When do the charges 3 and −4 bind the state (1,0,2)?

An electron in ℝ³ has H = −½Δ − 3/r_A + 4/r_B in atomic units, with A and B fixed R apart. In ξ = (r_A+r_B)/R and η = (r_B−r_A)/R, that state has axial angular momentum m = 2, one node in ξ and no node in η. We enclose the critical distance R* beyond which its energy E is negative.

Bounds are rounded outwards (lower ones down, upper ones up). Gaps and percentages come from the printed bounds, and the last table's shares are rounded down.

Far apart it is A's n = 4 parabolic state with n₁ = 1 and n₂ = 0, and E ≈ −9/32 + 4/R − 8/R², whose first two terms cancel at R = 128/9. By scaling, a level once bound stays so as R grows. At zero energy, 2r_Ar_B·H splits into X = −∂(ξ²−1)∂ + 4/(ξ²−1) + Rξ and Y = −∂(1−η²)∂ + 4/(1−η²) − 7Rη. The state is bound exactly when X's second eigenvalue α and Y's lowest β have α + β < 0.
Put κ² = 2R and x = κ(ξ−1). Expand in Laguerre functions, f = x e^(−x/2) Σ cₖLₖ⁽²⁾(x), whose squared norms go as the binomials C(k+2,2). X is the diagonal κ(2k+3) + κ²/2 + ¼, plus D†D with D = x d/dx + ½, minus 2κ/(x+2κ). D†D is a sum of squares, Σ ¼C(k+2,2)[k·cₖ₋₁ − (k+3)cₖ₊₁]². The last term is −1 plus more squares, since f²x/(x+2κ) is the minimum of (f−d)² + xd²/(2κ) over a second series d with coefficients dₖ. On series Σ (2l+1)uₗPₗ⁽²⁾(η) of associated Legendre functions, Y has the form Σ C(l+2,4)[(2l+1)(l²+l−7R)uₗ² + 7R(l+3)(uₗ−uₗ₊₁)²]. Dropping squares lowers every eigenvalue, setting coefficients to zero raises it, and the negative pivots of Gaussian elimination count a form's negative eigenvalues. Forms are shown rounded, but their pivots come from the exact ones.

Take κ = 4.4, so R = 9.68, and drop the squares that reach k ≥ 4 or l ≥ 10. X − 33 leaves a tail ≥ 24.3 and
−10.87c₀² − 6.21c₁² + 40.38c₂² + 155.3c₃² + 0.25(3c₁)² + 0.75(c₀ − 4c₂)² + 1.5(2c₁ − 5c₃)² + (c₀ − d₀)² + 3(c₁ − d₁)² + 6(c₂ − d₂)² + 10(c₃ − d₃)² + 0.3409(d₀ − d₁)² + 1.364(d₁ − d₂)² + 3.409(d₂ − d₃)²,
with the pivots 1.34 (d₀), −9.87 (c₀), 4.62 (d₁), 3.09 (c₁), 10.1 (d₂), 55.8 (c₂), 12.2 (d₃), 117 (c₃), so α ≥ 33. Y + 33 leaves a tail ≥ 75.2 and this matrix:
l | diagonal | to l+1 | pivot
2 | 195 | −338.8 | 195
3 | 1575 | −2033 | 986
4 | 7155 | −7115 | 2966
5 | 24255 | −18973 | 7186
6 | 68250 | −42689 | 18155
7 | 168210 | −85378 | 67831
8 | 374850 | −156526 | 267387
9 | 502880 | – | 411252
With no negative pivot, β ≥ −33, so R* ≥ 9.68.

Take κ = 4.5, so R = 10.125, and zero the coefficients with k ≥ 4 or l ≥ 10. X − 35 leaves the form
−12.13c₀² − 9.375c₁² + 35.25c₂² + 148.8c₃² + 0.25(3c₁)² + 0.75(c₀ − 4c₂)² + 1.5(2c₁ − 5c₃)² + 2.5(3c₂)² + 3.75(4c₃)² + (c₀ − d₀)² + 3(c₁ − d₁)² + 6(c₂ − d₂)² + 10(c₃ − d₃)² + 0.3333(d₀ − d₁)² + 1.333(d₁ − d₂)² + 3.333(d₂ − d₃)² + 6.667d₃²,
with the pivots 1.33 (d₀), −11.1 (c₀), 4.59 (d₁), −0.0862 (c₁), 19.1 (d₂), 74.4 (c₂), 19.4 (d₃), 1621 (c₃), so α < 35. Y + 35 leaves this matrix:
l | diagonal | to l+1 | pivot
2 | 205 | −354.4 | 205
3 | 1645 | −2126 | 1032
4 | 7425 | −7442 | 3046
5 | 25025 | −19845 | 6843
6 | 70070 | −44651 | 12520
7 | 171990 | −89303 | 12740
8 | 381990 | −163721 | −243971
9 | 783750 | – | 893618
With one negative pivot, β < −35, so R* < 10.125.

With R tuned, longer cuts close in on R*:
Laguerre terms | Legendre terms | R* ≥ | R* < | gap/R* | time
3 | 2 | 4.3 | 30.6 | 263% | 7 ms
3 | 4 | 7.3 | 10.9 | 36% | 8 ms
3 | 6 | 9.30 | 10.13 | 8.3% | 7 ms
4 | 8 | 9.962 | 9.998 | 0.36% | 10 ms
6 | 8 | 9.9906 | 9.9936 | 0.030% | 10 ms
9 | 10 | 9.993113 | 9.993174 | 0.00061% | 20 ms
13 | 10 | 9.9931593 | 9.9931638 | 4.5×10⁻⁵% | 30 ms
The estimate 128/9 was 42% too large.

Past 9.99, separation at E < 0 encloses the energy:
R | E | share of −9/32, at least | large-R series
11 | [−0.0138, −0.0137] | 4.8% | 0.0163
13 | [−0.0398, −0.0397] | 14% | −0.0209
16 | [−0.0730, −0.0729] | 25% | −0.0625
20 | [−0.107, −0.106] | 37% | −0.101
30 | [−0.159, −0.158] | 56% | −0.157
50 | [−0.205, −0.204] | 72% | −0.204